Classical spins with pseudo-dipolar and Dzyaloshinskii–Moriya terms on the trillium lattice, with J₁, P₁, D₁ and J₂

The infinite trillium lattice has sites (2,1,−1), (0,0,0), (−1,2,1), (1,−1,2), repeated with periods (4,0,0), (0,4,0) and (0,0,4), with metric R² = x² + y² + z². Each site has a classical unit vector S in three dimensions, and each pair of class 1 has the energy J₁ S·S′ + P₁(n·S)(n·S′) + D₁ n·(S×S′) and each pair of class 2 has the energy J₂ S·S′. For the separation (x, y, z) from S to S′, n is the shortest integer vector along it.

class | R² | example | pairs per site
1 | 6 | (2,1,−1) to (0,0,0) | 3
2 | 14 | (0,0,0) to (3,2,1) | 6

Bound the ground-state energy per site, E₀, for (J₁, P₁, D₁, J₂) = (−4, −3, −5, −3), (1, −1, −2, 2), (6, 1, 6, −1) and (4, 3, 1, −1).

Decimal bounds are rounded outwards (lower ones down, upper ones up). Gaps come from the printed bounds.

The Luttinger–Tisza method relaxes |S| = 1 on every site to ⟨|S|²⟩ = 1 on average. The energy is then a quadratic form in Fourier modes, so E₀ ≥ min λ(k), where λ is the lowest eigenvalue of Λ = ½ Σ M e^(ik·r), summed over the separations r from one sublattice to another, with M the matrix of a bond S·MS′. Here k·r = ux + vy + wz, and the sublattices are those of (0,0,0), (1,−1,2), (2,1,−1) and (−1,2,1). The entries of Λ are too long to list.

Symmetric points of the zone, with some exact eigenvalues, are:
k₁ = (0°, 0°, 0°): 2D₁ − J₁ − 5P₁ − 2J₂ (×3), P₁ − J₁ − 2D₁ − 2J₂ (×2), 4P₁ + 4D₁ − J₁ − 2J₂, and six more
k₂ = (45°, 0°, 0°)
k₃ = (45°, 45°, 0°): 2J₂ − J₁ − 2P₁ (×2), and ten more
k₄ = (45°, 45°, 45°): 4P₁ + 2D₁ (×4), and eight more

For (−4, −3, −5, −3), the largest singular value of M is 22 in class 1 and 3 in class 2, so term by term E₀ ≥ −3·22 − 6·3 = −84.
In floating point, λ = −48.2331, −34.2174, −27.2553, −22 at the symmetric points. The least found is −51.7523, at k = (7.8°, 7.8°, 7.8°). A grid of N steps along each reciprocal period misses at most B(2π/N)²/8, where B sums bounds on Λ's second derivatives in those phases. With B = 363/8, the grids N = 8, 64, 8192 (refined only where needed, in interval arithmetic) have the least λ = −51.5358, −51.7459, −51.75225, and so prove E₀ ≥ −55.1, −51.801, −51.7523, in 20 s.
Coplanar spins at azimuth k·r + φ on the site at r (one φ for each sublattice), with k = (7.5°, 7.5°, 7.5°), φ = (0°, 0°, 0°, 0°), all at polar angle 90° (as whenever none is given), turning right-handedly about (1,1,1) and averaged over a common phase, have energies per site, coupling by coupling, of (−11.393631, −17.541740, −6.571566, −15.925761) and E ≤ −51.4326. So −51.7523 ≤ E₀ ≤ −51.4326. Relative to the size of the upper bound, the gaps were 63% (terms) and 0.62% (Luttinger–Tisza).

For (1, −1, −2, 2), the largest singular value of M is 5 in class 1 and 2 in class 2, so term by term E₀ ≥ −3·5 − 6·2 = −27.
Here λ = −17, −9.5261, −12.0111, −8 at the symmetric points. The least found is −17, at k₁. With B = 18, the grids N = 8, 64, 8192 each have the least λ = −17, and so prove E₀ ≥ −18.4, −17.022, −17.0001, in 2 s.
Noncoplanar spins with periods (4,0,0), (0,4,0), (0,0,4), pointing along [1,1,1] at (0,0,0); [−1,1,−1] at (3,2,1); [−1,−1,1] at (1,3,2); [1,−1,−1] at (2,1,3), have energies (−1, −4, −8, −4) and E = −17. So −17.0001 ≤ E₀ ≤ −17. The gaps were 59% (terms) and 0.00059% (Luttinger–Tisza, all from the grid and rounding).

For (6, 1, 6, −1), the largest singular value of M is √252 in class 1 and 1 in class 2, so term by term E₀ ≥ −3·√252 − 6·1 ≥ −53.63.
Here λ = −19.0540, −17.1606, −24.5434, −24.2481 at the symmetric points. The least found is −24.5434, at k₃. With B = 525/16, the grids N = 8, 64, 8192 each have the least λ = −24.5434, and so prove E₀ ≥ −27.1, −24.583, −24.5435, in 9 s.
Noncoplanar spins, optimized in the 8-site cell with periods (4,0,0), (0,4,4), (0,4,−4) (directions not listed), have energies (−2.94808, −4.21906, −16.39359, −0.98269) and E ≤ −24.5434. So −24.5435 ≤ E₀ ≤ −24.5434. The gaps were 119% (terms) and 0.00041% (Luttinger–Tisza, all from the grid and rounding).

For (4, 3, 1, −1), the largest singular value of M is 22 in class 1 and 1 in class 2, so term by term E₀ ≥ −3·22 − 6·1 = −72.
Here λ = −15, −25.5508, −22.0388, −16 at the symmetric points. The least found is −25.6706, at k = (40.8°, 0°, 0°). With B = 129/4, the grids N = 8, 64, 8192 have the least λ = −25.5508, −25.6706, −25.67057, and so prove E₀ ≥ −28.1, −25.710, −25.6706, in 30 s. The eigenvector there is elliptical, with axis ratio 0.88 on the first sublattice.
Noncoplanar spins, optimized in the 8-site cell with periods (4,0,0), (0,4,0), (0,0,8) (directions not listed), have energies (−5.3073, −20.2448, 0.0093, 0) and E ≤ −25.5428. So −25.6706 ≤ E₀ ≤ −25.5428. The gaps were 182% (terms) and 0.50% (Luttinger–Tisza).